Classical spins with off-diagonal and Dzyaloshinskii–Moriya terms on the hyperoctagon lattice, with J₁, Γ₁ and D₁

The infinite hyperoctagon lattice has sites (1,0,−1), (0,0,0), (−1,1,0), (0,−1,1), repeated with periods (2,2,2), (2,−2,2) and (−2,2,2), with metric R² = x² + y² + z². Each site has a classical unit vector S in three dimensions, and each pair of class 1 has the energy J₁ S·S′ − Γ₁ n_αn_β(S_αS′_β + S_βS′_α) + D₁ n·(S×S′). For the separation (x, y, z) from S to S′, n is the shortest integer vector along it, and α, β are the axes on which n is not zero.

class | R² | example | pairs per site
1 | 2 | (0,0,0) to (−1,1,0) | 3/2

Bound the ground-state energy per site, E₀, for (J₁, Γ₁, D₁) = (−2, −5, 4), (−3, 5, 3), (6, −1, 4) and (2, −1, −6).

Decimal bounds, including those on singular values, are rounded outwards (lower ones down, upper ones up). Gaps come from the printed bounds.

The Luttinger–Tisza method relaxes |S| = 1 on every site to ⟨|S|²⟩ = 1 on average. The energy is then a quadratic form in Fourier modes, so E₀ ≥ min λ(k), where λ is the lowest eigenvalue of Λ = ½ Σ M e^(ik·r), summed over the separations r from one sublattice to another, with M the matrix of a bond S·MS′. Here k·r = ux + vy + wz, and the sublattices are those of (0,0,0), (0,−1,1), (1,0,−1) and (−1,1,0). The nonzero upper entries are
Λ(1x,2x) = Λ(1y,2y) = Λ(1z,2z) = (1/2)J₁ e^(i(−v+w))
Λ(1x,2y) = Λ(1x,2z) = (1/2)D₁ e^(i(−v+w))
Λ(1x,3x) = Λ(1y,3y) = Λ(1z,3z) = (1/2)J₁ e^(i(u−w))
Λ(1x,3y) = Λ(1z,3y) = −(1/2)D₁ e^(i(u−w))
Λ(1x,3z) = Λ(1z,3x) = (1/2)Γ₁ e^(i(u−w))
Λ(1x,4x) = Λ(1y,4y) = Λ(1z,4z) = (1/2)J₁ e^(i(−u+v))
Λ(1x,4y) = Λ(1y,4x) = (1/2)Γ₁ e^(i(−u+v))
Λ(1x,4z) = Λ(1y,4z) = −(1/2)D₁ e^(i(−u+v))
Λ(1y,2x) = Λ(1z,2x) = −(1/2)D₁ e^(i(−v+w))
Λ(1y,2z) = Λ(1z,2y) = (1/2)Γ₁ e^(i(−v+w))
Λ(1y,3x) = Λ(1y,3z) = (1/2)D₁ e^(i(u−w))
Λ(1z,4x) = Λ(1z,4y) = (1/2)D₁ e^(i(−u+v))
Λ(2x,3x) = Λ(2y,3y) = Λ(2z,3z) = (1/2)J₁ e^(i(−u−v))
Λ(2x,3y) = Λ(2y,3x) = −(1/2)Γ₁ e^(i(−u−v))
Λ(2x,3z) = Λ(2z,3y) = (1/2)D₁ e^(i(−u−v))
Λ(2x,4x) = Λ(2y,4y) = Λ(2z,4z) = (1/2)J₁ e^(i(u+w))
Λ(2x,4y) = Λ(2y,4z) = (1/2)D₁ e^(i(u+w))
Λ(2x,4z) = Λ(2z,4x) = −(1/2)Γ₁ e^(i(u+w))
Λ(2y,3z) = Λ(2z,3x) = −(1/2)D₁ e^(i(−u−v))
Λ(2y,4x) = Λ(2z,4y) = −(1/2)D₁ e^(i(u+w))
Λ(3x,4x) = Λ(3y,4y) = Λ(3z,4z) = (1/2)J₁ e^(i(−v−w))
Λ(3x,4y) = Λ(3z,4x) = −(1/2)D₁ e^(i(−v−w))
Λ(3x,4z) = Λ(3y,4x) = (1/2)D₁ e^(i(−v−w))
Λ(3y,4z) = Λ(3z,4y) = −(1/2)Γ₁ e^(i(−v−w))

Symmetric points of the zone, with some exact eigenvalues, are:
k₁ = (0°, 0°, 0°): (−J₁ − 2Γ₁ − 4D₁)/2, (Γ₁ − J₁ − 2D₁)/2 (×3), (Γ₁ + 2D₁ − J₁)/2 (×2), and six more
k₂ = (90°, 0°, 0°): (J₁ − Γ₁ − 2D₁)/2 (×2), (J₁ − Γ₁ + 2D₁)/2 (×3), (J₁ + 2Γ₁ + 4D₁)/2, and six more
k₃ = (45°, 45°, 0°)
k₄ = (45°, 45°, 45°)

For (−2, −5, 4), the largest singular value of M is at most 9.729 in class 1, so term by term E₀ ≥ −(3/2)·9.729 ≥ −14.60.
In floating point, λ = −11/2, −8.5795, −7.3374, −6.6082 at the symmetric points. The least found is −8.6721, at k = (79.4°, 0°, 0°). A grid of N steps along each reciprocal period misses at most B(2π/N)²/8, where B sums bounds on Λ's second derivatives in those phases. With B = 195/32, the grids N = 8, 64, 8192 (refined only where needed, in interval arithmetic) have the least λ = −8.6444, −8.6717, −8.67206, and so prove E₀ ≥ −9.12, −8.6791, −8.6721, in 30 s.
Noncoplanar spins, optimized in the 8-site cell with periods (4,0,0), (0,4,0), (0,0,4) (directions not listed), have energies per site, coupling by coupling, of (−0.6591, −4.2612, −3.6591) and E ≤ −8.5794. So −8.6721 ≤ E₀ ≤ −8.5794. Relative to the size of the upper bound, the gaps were 70% (terms) and 1.1% (Luttinger–Tisza).

For (−3, 5, 3), the largest singular value of M is 8 in class 1, so term by term E₀ ≥ −(3/2)·8 = −12.
Here λ = −19/2, −7, −7.9732, −6.5485 at the symmetric points. The least found is −19/2, at k₁. With B = 6, the grids N = 8, 64, 8192 each have the least λ = −19/2, and so prove E₀ ≥ −9.97, −9.5073, −9.5001, in 2 s.
Noncoplanar spins with periods (2,2,2), (2,−2,2), (−2,2,2), pointing along [1,1,1] at (0,0,0); [−1,−1,1] at (3,1,0); [1,−1,−1] at (0,3,1); [−1,1,−1] at (1,0,3), have energies (3/2, −5, −6) and E = −19/2. So −9.5001 ≤ E₀ ≤ −19/2. The gaps were 26% (terms) and 0.0011% (Luttinger–Tisza, all from the grid and rounding).

For (6, −1, 4), the largest singular value of M is at most 8.390 in class 1, so term by term E₀ ≥ −(3/2)·8.390 ≥ −12.59.
Here λ = −10, −9.0661, −10.0720, −8.9861 at the symmetric points. The least found is −10.3984, at k = (63.5°, 26.5°, 0°). With B = 117/16, the grids N = 8, 64, 8192 have the least λ = −10.3768, −10.3983, −10.3984, and so prove E₀ ≥ −10.95, −10.4072, −10.3985, in 50 s. The eigenvector there would need |S|² = (1.05, 0.95, 0.95, 1.05) on the sublattices.
Noncoplanar spins, optimized in the 16-site cell with periods (0,4,0), (4,0,−4), (2,2,6) (directions not listed), have energies (−8.0231, −0.1425, −2.1409) and E ≤ −10.3065. So −10.3985 ≤ E₀ ≤ −10.3065. The gaps were 22% (terms) and 0.89% (Luttinger–Tisza).

For (2, −1, −6), the largest singular value of M is at most 9.117 in class 1, so term by term E₀ ≥ −(3/2)·9.117 ≥ −13.68.
Here λ = −15/2, −12, −10.6056, −9.5263 at the symmetric points. The least found is −12, at k₂. With B = 111/16, the grids N = 8, 64, 8192 each have the least λ = −12, and so prove E₀ ≥ −12.54, −12.0084, −12.0001, in 2 s.
Noncoplanar spins with periods (4,0,0), (0,4,0), (0,0,4), pointing along [−1,−1,−1] at (0,0,0); [−1,−1,1] at (3,1,0); [1,−1,−1] at (0,3,1); [−1,1,−1] at (1,0,3); [1,−1,1] at (3,2,1); [1,1,1] at (2,2,2); [1,1,−1] at (1,3,2); [−1,1,1] at (2,1,3), have energies (1, −1, −12) and E = −12. So −12.0001 ≤ E₀ ≤ −12. The gaps were 14% (terms) and 0.00083% (Luttinger–Tisza, all from the grid and rounding).